Lattice gas on a chain with the infinite-range repulsion 243(1/3)ʳ, altered at short range

Each site of an infinite chain holds at most one classical particle, and every pair at distance r costs V(r) = 243(1/3)ʳ, except that V(2) = 9 and V(3) = 27. Bound the least energy per site, E₀, over all configurations of density θ = 1/4, 3/11, 2/5 or 5/9.

Bounds, including those on the terms of a sum, are rounded outwards (lower ones down, upper ones up) after allowing for numerical error, so even a round value can move by one in the last place. Gaps come from the printed bounds.

Number the particles along the chain. The distance from one to its k-th successor is an integer with mean k/θ. If a potential U is convex, Jensen's inequality says that it costs least when that distance takes only the two nearest integers. Summing over k gives Hubbard's lower bound.

Here V = 81, 9, 27, 3, 1, 1/3, … is not convex, as its second difference is −42 at r = 3. The greatest convex U below V differs from it in U(3) = 6.

Another bound treats distances below R exactly, by a linear program over the frequencies of R-site windows. The positive tail can be dropped, or kept as a convex potential by extending it linearly inwards. For R = 4 the extension is 9, 7 and 5 at r = 1, 2 and 3, which leaves 72, 2 and 22 for the windows. Hubbard's bound on the convex part is then added to theirs.

At θ = 1/4, k = 1 costs at least U(4) = 3 per particle. Each further step in k adds 4 to the distances, and all those terms add at least 0.03749. The sum, times θ, gives E₀ ≥ 0.75937. Particles at ⌊k/θ⌋ repeat 1000 and have just these distances, at all of which U = V, so they are a ground state, and the same series, rounded up, gives E₀ ≤ 0.75938.

At θ = 3/11, k = 1 to 3 cost at least (U(3) + 2U(4))/3 = 4, (2U(7) + U(8))/3 ≥ 0.0864 and U(11) ≥ 0.0013 per particle. Each further 3 in k adds 11 to the distances, and all those terms add at least 0.000028. The sum, times θ, gives E₀ ≥ 1.1148. The most even pattern, 10010001000 repeated, has E ≤ 3.0240. Domains that repeat 1000 on 2/11 and 101000100010001000 on 9/11 of the chain do better, with E ≤ 1.1286. So Hubbard's bound leaves a gap of 1.2% of that energy. The table gives the lower bounds from windows, with their gaps.

R | tail dropped | tail kept
4 | 0.4090 (64%) | 1.1148 (1.2%)
6 | 1.0909 (3.3%) | 1.1148 (1.2%)
8 | 1.1212 (0.66%) | 1.1283 (0.027%)
10 | 1.1279 (0.062%) | 1.1283 (0.027%)

So 1.1283 ≤ E₀ ≤ 1.1286.

At θ = 2/5, k = 1 to 2 cost at least (U(2) + U(3))/2 = 7.5 and U(5) = 1 per particle. Each further 2 in k adds 5 to the distances, and all those terms add at least 0.0785. The sum, times θ, gives E₀ ≥ 3.4314. The most even pattern, 10100 repeated, has E ≤ 7.6315. Repeating 1010101000 does better, with E ≤ 3.7130. So Hubbard's bound leaves a gap of 7.6%.

R | tail dropped | tail kept
4 | 2.7000 (27%) | 3.4314 (7.6%)
6 | 3.6000 (3.0%) | 3.6980 (0.40%)
8 | 3.6999 (0.35%) | 3.7128 (0.0054%)
10 | 3.7111 (0.051%) | 3.7128 (0.0054%)

So 3.7128 ≤ E₀ ≤ 3.7130.

At θ = 5/9, k = 1 to 5 cost at least (U(1) + 4U(2))/5 = 23.4, (2U(3) + 3U(4))/5 = 4.2, (3U(5) + 2U(6))/5 ≥ 0.7333, (4U(7) + U(8))/5 ≥ 0.0962 and U(9) ≥ 0.0123 per particle. Each further 5 in k adds 9 to the distances, and all those terms add at least 0.0022. The sum, times θ, gives E₀ ≥ 15.802. The most even pattern, 110101010 repeated, has E ≤ 20.470. Repeating 111010101010101010 does better, with E ≤ 18.313. So Hubbard's bound leaves a gap of 14%.

R | tail dropped | tail kept
4 | 16.500 (9.9%) | 18.135 (0.97%)
6 | 18.111 (1.1%) | 18.283 (0.16%)
8 | 18.290 (0.13%) | 18.308 (0.027%)
10 | 18.310 (0.016%) | 18.312 (0.0055%)

So 18.312 ≤ E₀ ≤ 18.313, which meet to within rounding.

The linear programs took 0.4 s.